Where are the electrons of Au⁷⁺?

The gold ion Au⁷⁺ has 72 electrons and a fixed nucleus, with H = Σᵢ(−½∇ᵢ² − 79/rᵢ) + W (continuum, nonrelativistic, atomic units), where W sums 1/rᵢⱼ over 2556 pairs. Let n count the electrons within R of the nucleus. Bound ⟨n⟩ in an exact ground state, of energy E, for R = 0.026, 0.089, 0.25, 0.79 and 1.7 bohr.

Bounds are rounded outwards (lower ones down, upper ones up). The gap and percentages come from the printed numbers.

The Hartree–Fock determinant [Xe] 4f¹⁴ 5d⁴ ⁵D gives E ≤ −17852. So for any number t, a lower bound L on H + tn gives, in the ground state, t⟨n⟩ ≥ L − E ≥ L + 17852. Smearing the 72 electrons to Gaussians of width s lowers their repulsion, and their difference from a screening charge (charges q shaped like exp(−r²/a²)) has a positive Coulomb energy. Dropping that square gives Onsager's inequality W ≥ Σᵢu(rᵢ) − D, with u(r) = maxₛ[Σq erf(r/√(a² + s²))/r − 1/(√(2π)s)] and D = ΣΣqq′/√(π(a² + a′²)). That leaves independent electrons, whose lowest levels we add up. At t = 0, (q, a) = (3.7, 0.027), (14.7, 0.099), (32.3, 0.31), (20.8, 0.78) gives D ≤ 6768.04 (the unrounded sum of self-energies near 202, 871, 1343, 221 and cross terms near 598, 433, 111, 1646, 439, 903). At a few radii, with one term for each Gaussian and the smeared electron's self-energy last, adding the terms as rounded:

r | best s | u(r) | screened charge 79 − ru
0.01 | 0.014 | 132 + 165 + 117 + 30 − 28 = 416 | 74.8
0.03 | 0.018 | 100 + 160 + 117 + 30 − 22 = 385 | 67.5
0.1 | 0.038 | 36.9 + 120.2 + 112.8 + 29.9 − 10.5 = 289.3 | 50.1
0.3 | 0.090 | 12.3 + 48.9 + 87.3 + 28.5 − 4.4 = 172.6 | 27.2
1 | 0.32 | 3.70 + 14.70 + 32.25 + 18.86 − 1.25 = 68.26 | 10.7
3 | 1.2 | 1.23 + 4.90 + 10.76 + 6.91 − 0.33 = 23.47 | 8.6

Lower bounds on the filled levels of −½∇² − 79/r + u are 1s² −2718.01, 2s² −462.43, 2p⁶ −446.52, 3s² −113.60, 3p⁶ −105.73, 3d¹⁰ −90.64, 4s² −28.45, 4p⁶ −24.96, 4d¹⁰ −18.42, 4f¹⁴ −9.56, 5s² −8.05, 5p⁶ −6.83, 5d⁴ −4.76, so E ≥ −11408.80 − 6768.04 ≥ −18177. That gap, 325 or 1.8% of the upper bound's size, gets divided by t, so t can't be small, while a large t distorts the atom.

The term tn is a barrier of radius R for t > 0, which bounds the count from below, and a well for t < 0, which bounds it from above. The screening is refitted each time. The table has the best t tried from a round series, and, if that gives information, a smaller and a larger one.

R | t | L | count
0.026 | 700 | −16820 | ≥ 1.4
0.026 | 1500 | −15461 | ≥ 1.5
0.026 | 3000 | −13610 | ≥ 1.4
0.026 | −500 | −19250 | ≤ 2.8
0.026 | −1000 | −20422 | ≤ 2.6
0.026 | −2000 | −23176 | ≤ 2.7
0.089 | 150 | −16746 | ≥ 7.3
0.089 | 300 | −15488 | ≥ 7.8
0.089 | 700 | −13259 | ≥ 6.5
0.089 | −150 | −19795 | ≤ 13.0
0.089 | −300 | −21648 | ≤ 12.7
0.089 | −700 | −27851 | ≤ 14.3
0.25 | 50 | −16807 | ≥ 20.9
0.25 | 100 | −15586 | ≥ 22.6
0.25 | 200 | −13899 | ≥ 19.7
0.25 | −30 | −19074 | ≤ 40.8
0.25 | −70 | −20404 | ≤ 36.5
0.25 | −150 | −23554 | ≤ 38.1
0.79 | 15 | −17314 | ≥ 35.8
0.79 | 30 | −16583 | ≥ 42.3
0.79 | 70 | −15139 | ≥ 38.7
0.79 | −200 | −32262 | ≤ 72.1 (no information)
0.79 | −500 | −53832 | ≤ 71.96
0.79 | −1000 | −89816 | ≤ 71.97
1.7 | 15 | −17209 | ≥ 42.8
1.7 | 30 | −16404 | ≥ 48.2
1.7 | 70 | −14746 | ≥ 44.3
1.7 | −700 | −68572 | ≤ 72.5 (no information)

For the barrier of height 30 and radius 0.79, (q, a) = (3.3, 0.025), (13.6, 0.091), (21.3, 0.25), (33.6, 1) gives D ≤ 5661.96 and, per electron, the lower bounds 1s² −2709.32, 2s² −455.40, 2p⁶ −439.36, 3s² −106.20, 3p⁶ −98.46, 3d¹⁰ −83.69, 4s² −15.68, 4p⁶ −12.39, 5s² −8.27, 5p⁶ −7.23, 4d¹⁰ −7.18, 5d¹⁰ −4.59, 4f⁸ −3.97, so H + tn ≥ −10920.74 − 5661.96 ≥ −16583. Hence ⟨n⟩ ≥ (−16583 + 17852)/30 ≥ 42.3. Keeping the screening of t = 0 would give only 32.2.

For the well of depth 500 and radius 0.79, (q, a) = (1.7, 0.019), (5.6, 0.051), (15.1, 0.13), (49.5, 0.39) gives D ≤ 7703.29 and, per electron, the lower bounds 1s² −3196.55, 2s² −943.88, 2p⁶ −927.59, 3s² −597.17, 3p⁶ −589.16, 3d¹⁰ −573.82, 4s² −515.99, 4p⁶ −512.37, 4d¹⁰ −505.53, 4f¹⁴ −496.01, 5s² −478.16, 5p⁶ −476.20, 5g⁴ −473.73, so H + tn ≥ −46127.98 − 7703.29 ≥ −53832. Hence ⟨n⟩ ≤ (−53832 + 17852)/(−500) ≤ 71.96.

Taking the best rows, and that the count lies between 0 and 72:

R | subshells with ⟨r⟩ < R | determinant's count | certified count | enclosed charge 79 − ⟨n⟩
0.026 | 1s | 2.0 | 1.5 to 2.6 | 76.4 to 77.5
0.089 | 1s 2s 2p | 10.0 | 7.8 to 12.7 | 66.3 to 71.2
0.25 | 1s 2s 2p 3s 3p 3d | 28.4 | 22.6 to 36.5 | 42.5 to 56.4
0.79 | 1s 2s 2p 3s 3p 3d 4s 4p 4d 4f | 60.1 | 42.3 to 71.96 | 7.04 to 36.7
1.7 | 1s 2s 2p 3s 3p 3d 4s 4p 4d 4f 5s 5p 5d | 71.1 | 48.2 to 72.0 | 7.0 to 30.8

The intervals span 55%, 49%, 49%, 49% and 33% of the determinant's counts. On average at most 23.8 electrons lie beyond 1.7 bohr.